Building the Kantorovich potential of four electrons on 8 sites of a triangular lattice

A finite lattice model has four electrons, at most two per site. Along two unit vectors at 60°, the sites are A (1,0), B (2,0), C (0,1), D (1,1), E (2,1), F (0,2), G (1,2), H (2,2):

   A B
  C D E
   F G H

The gate-screened pair energy 100(1/r − 1/√(r² + 36)) is rounded to w = 84, 42, 34, 23 at squared distances r² = 1, 3, 4, 7. A pair on one site has w = 130. The mean occupations are ρ = A 0.3, B 0.3, C 0.5, D 0.5, E 0.3, F 1.3, G 0.5, H 0.3. A plan is a mixture of configurations (lists of occupied sites) with these means, and V is the least mean repulsion of any plan. No quantum state with these occupations has less.

The pair energies are
    A   B   C   D   E   F   G   H
A 130  84  84  84  42  42  34  23
B     130  42  84  84  34  42  34
C         130  84  34  84  42  23
D             130  84  84  84  42
E                 130  42  84  84
F                     130  84  34
G                         130  84
H                             130

Given any potential u on the sites, call a configuration's repulsion minus its sum of u its net energy. If c is the lowest of the 266 net energies, averaging gives V ≥ c + Σ u_i ρ_i. Start from the Hartree potential Σ_j w_ij ρ_j, rounded: u = A 239, B 228, C 292, D 346, E 258, F 341, G 310, H 200. The lowest is BCFG, with c = 328 − 228 − 292 − 341 − 310 = −843, so V ≥ −843 + 1194.8 = 351.8.

If every lowest configuration has at most k electrons in a set S, but ρ(S) > k, raising u on S by δ gains δ(ρ(S) − k), until a fuller configuration ties. Each step scans many sets for an S with a large gain. It lists the configurations that are lowest, then one that ties with them soonest and its present net energy.
1. S = DEGH has ρ = 1.6 but gets 1 from BCFG. CEFG has 2 there, at 370 − 292 − 258 − 341 − 310 = −831, so δ = 12. Now u = (239, 228, 292, 358, 270, 341, 322, 212), c = −855, V ≥ 359.
2. S = AFH has ρ = 1.9 but gets 1 from BCFG, CEFG. AEFF has 3 there, at 340 − 239 − 270 − 341 − 341 = −851, so δ = 4/2 = 2. Now u = (241, 228, 292, 358, 270, 343, 322, 214), c = −857, V ≥ 360.8.
3. S = FGH has ρ = 2.1 but gets 2 from AEFF, BCFG, CEFG, DDFH. DFFH has 3 there, at 408 − 358 − 343 − 343 − 214 = −850, so δ = 7. Now u = (241, 228, 292, 358, 270, 350, 329, 221), c = −871, V ≥ 361.5.
4. S = AGH has ρ = 1.1 but gets 1 from AEFF, BCFG, CEFG, DDFH, DFFH. ADFG has 2 there, at 412 − 241 − 358 − 350 − 329 = −866, so δ = 5. Now u = (246, 228, 292, 358, 270, 350, 334, 226), c = −876, V ≥ 362.
5. S = ACH has ρ = 1.1 but gets 1 from ADFG, AEFF, BCFG, CEFG, DDFH, DFFH. CDFH has 2 there, at 351 − 292 − 358 − 350 − 226 = −875, so δ = 1. Now u = (247, 228, 293, 358, 270, 350, 334, 227), c = −877, V ≥ 362.1.

The lowest configurations can now be mixed into ρ, and such a plan attains the bound:
probability | configuration | repulsion | sum of u
0.3 | BCFG | 42 + 34 + 42 + 84 + 42 + 84 = 328 | 1205
0.2 | AEFF | 42 + 42 + 42 + 42 + 42 + 130 = 340 | 1217
0.1 | ADFG | 84 + 42 + 34 + 84 + 84 + 84 = 412 | 1289
0.1 | CDFH | 84 + 84 + 23 + 84 + 42 + 34 = 351 | 1228
0.1 | CEFG | 34 + 84 + 42 + 42 + 84 + 84 = 370 | 1247
0.1 | DDFH | 130 + 84 + 42 + 84 + 42 + 34 = 416 | 1293
0.1 | DFFH | 84 + 84 + 42 + 130 + 34 + 34 = 408 | 1285
Hence V = 0.3·328 + 0.2·340 + 0.1·412 + 0.1·351 + 0.1·370 + 0.1·416 + 0.1·408 = 362.1, which is 235.22 below the mean field, ½Σ_ij w_ij ρ_i ρ_j = 597.32. Relative to that 235.22, the gap was 4.4% initially, 1.3% after step 1, 0.26% after step 3 and 0.043% after step 4.

A state with this density exceeds V by its mean net energy above c. The next configurations are ADFH (4 above), AEFG (4 above), CDFG (4 above), AFFH (8 above), AFFG (12 above) and DEFF (15 above). So any state with this density, quantum or classical, whose repulsion is at most 362.5 has at least 90% of its probability on the seven lowest ones.